Ground-state bootstrap of coupled anharmonic modes

On the whole of ℝ², with ħ = 1, H = 0.5p_x² + p_y² + V and
  V = 0.5x² + x⁴ + y⁴ − 0.5xy + 2y³.
Bound the ground energy E₀ on both sides.

Bounds, including derived ones, are rounded outwards (lower ones down, upper ones up). Widths, growth factors and percentages come from the printed numbers, and keep two significant digits.

The partial derivatives of V are
  V_x = 4x³ + x − 0.5y
  V_y = 4y³ + 6y² − 0.5x
Stationarity, ⟨[H, O]⟩ = 0, gives
  O = xp_x: ⟨p_x²⟩ = 4⟨x⁴⟩ + ⟨x²⟩ − 0.5⟨xy⟩
  O = yp_y: ⟨p_y²⟩ = 2⟨y⁴⟩ + 3⟨y³⟩ − 0.25⟨xy⟩
  O = p_x: 4⟨x³⟩ + ⟨x⟩ − 0.5⟨y⟩ = 0
  O = p_y: 4⟨y³⟩ + 6⟨y²⟩ − 0.5⟨x⟩ = 0
So E₀ = ⟨ε⟩, with ε = 3x⁴ + 3y⁴ + 5y³ + x² − xy.

Every state has ⟨O†O⟩ ≥ 0, and the ground state also has ⟨O†[H, O]⟩ ≥ 0, as O cannot lower its energy. For O = ∂_x + W, with a polynomial W, these are ⟨P⟩ ≥ 0 and ⟨N⟩ ≥ 0, where
  P = xV_x + W² − W_x, N = ½V_xx − 2WV_x + 0.5W_x² + W_y², and likewise in the other variables, with their own ⟨p²⟩ from above as the first term of P.

From below:
  O = ∂_x + 0.1 + 1.5x − 0.3y − 0.2x² − 0.1y²: P₁ = 4.04x⁴ + 0.04x²y² + 0.01y⁴ − 0.6x³ + 0.12x²y − 0.3xy² + 0.06y³ + 3.21x² − 1.4xy + 0.07y² + 0.7x − 0.06y − 1.49
  O = ∂_y + 0.6 − 0.2x − 0.5y²: P₂ = 2.25y⁴ + 0.2xy² + 3y³ + 0.04x² − 0.25xy − 0.6y² − 0.24x + y + 0.36
  ε − 0.5P₁ − P₂ = 0.98x⁴ − 0.02x²y² + 0.745y⁴ + 0.3x³ − 0.06x²y − 0.05xy² + 1.97y³ − 0.645x² − 0.05xy + 0.565y² − 0.11x − 0.97y + 0.385
This equals 0.03 + vᵀGv, where the positive pivots of G's Gaussian elimination show that it is a sum of squares:
  v = (y², x², y, x, 1), G = [0.745, −0.01, 0.985, −0.025, −0.37; −0.01, 0.98, −0.03, 0.15, −0.36; 0.985, −0.03, 1.305, −0.025, −0.485; −0.025, 0.15, −0.025, 0.075, −0.055; −0.37, −0.36, −0.485, −0.055, 0.355], pivots ≈ 0.75, 0.98, 0.0024, 0.0043, 0.032
Hence E₀ ≥ 0.03.

From above:
  O = ∂_x + 2.5x: N₃ = −20x⁴ + x² + 2.5xy + 3.625
  O = ∂_y + 1.8y: N₄ = −14.4y⁴ − 21.6y³ + 1.8xy + 6y² + 6y + 3.24
  −ε − 0.22N₃ − 0.25N₄ + 0.08V_x + 0.44V_y = 1.4x⁴ + 0.6y⁴ + 0.32x³ + 2.16y³ − 1.22x² + 1.14y² − 0.14x − 1.54y − 1.6075
This equals −2.24 + vᵀGv:
  v = (y², x², y, x, 1), G = [0.6, 0, 1.08, 0, −0.42; 0, 1.4, 0, 0.16, −0.63; 1.08, 0, 1.98, 0, −0.77; 0, 0.16, 0, 0.04, −0.07; −0.42, −0.63, −0.77, −0.07, 0.6325], pivots ≈ 0.60, 1.4, 0.036, 0.022, 0.049
Hence E₀ ≤ 2.24.

Give weight 1 to x and y and weight 2 to each momentum. Both conditions, for all O up to a total weight, and stationarity, for products of two such O, form a semidefinite program in the moments. Its least and greatest ⟨H⟩ bound E₀, and its duals are checked exactly. The width between the bounds is relative to the zero-point energy, E₀ − min V ≈ 2.63.

constraints | free moments | lower | upper | width | seconds
⟨V⟩ with position moments only | 14 | −1.8860 | none | — | 0.02
weight 2, without ⟨O†[H, O]⟩ ≥ 0 | 11 | 0.10 | none | — | 0.03
weight 2 (8 operators) | 17 | 0.10 | 1.85 | 0.67 | 0.04
weight 3 (16 operators) | 35 | 0.711 | 0.87 | 0.060 | 0.1
weight 4 (30 operators) | 52 | 0.73937 | 0.7482 | 0.0034 | 0.6
weight 5 (50 operators) | 85 | 0.7396397 | 0.739666 | 1.0×10⁻⁵ | 3
weight 6 (80 operators) | 115 | 0.73964104 | 0.73964117 | 4.9×10⁻⁸ | 14

Trial states give E₀ ≤ 0.7458 (Hartree product) and E₀ ≤ 0.73964108 (44 oscillator states a variable). The bootstrap's upper bound passes the first at weight 5.

With constraints left out at weight 4, each bound's distance from the opposite end of the best interval, [0.73964104, 0.73964108], grows by the factor in brackets:

restriction | lower | upper
momenta appear in no product | 0.696 (×160) | 1.84 (×130)
no O above weight 2 mixes variables | 0.73924 (×1.5) | 0.7495 (×1.2)
⟨O†[H, O]⟩ ≥ 0 only to weight 3, stationarity kept | 0.728 (×43) | 0.86 (×14)
no O of weight 4 acts on x | 0.7378 (×6.8) | 0.763 (×2.7)
no O of weight 4 acts on y | 0.713 (×98) | 0.86 (×14)

The same constraints bound other means. The further columns are uncertified.

mean of | certified at weight 4 | a loose optimum at weight 2, without ⟨O†[H, O]⟩ ≥ 0 | Hartree product state
x | [−0.1327, −0.1308] | −0.062 | −0.13
y | [−1.012, −0.998] | −0.64 | −1.00
x² | [0.27209, 0.27271] | 0.34 | 0.27
y² | [1.415, 1.430] | 1.28 | 1.42
xy | [0.1554, 0.1582] | 0.15 | 0.13
x⁴ | [0.20185, 0.20240] | 0.12 | 0.20
p_x² | [1.00201, 1.00295] | 0.76 | 1.00

The variance of y is at least 0.39, so the dipole sum rule makes its polarizability at least 2 × 0.39² ≥ 0.304. A Gaussian with variances 0.25 and 0.35, centred at (−0.12, −0.99), gives E₀ ≤ 0.864, above the best upper bound by 4.7% of the zero-point energy. The harmonic approximation min V + ½Σω, with min V ≈ −1.886 and ω ≈ 1.80, 4.38, gives 1.204, which is provably too high.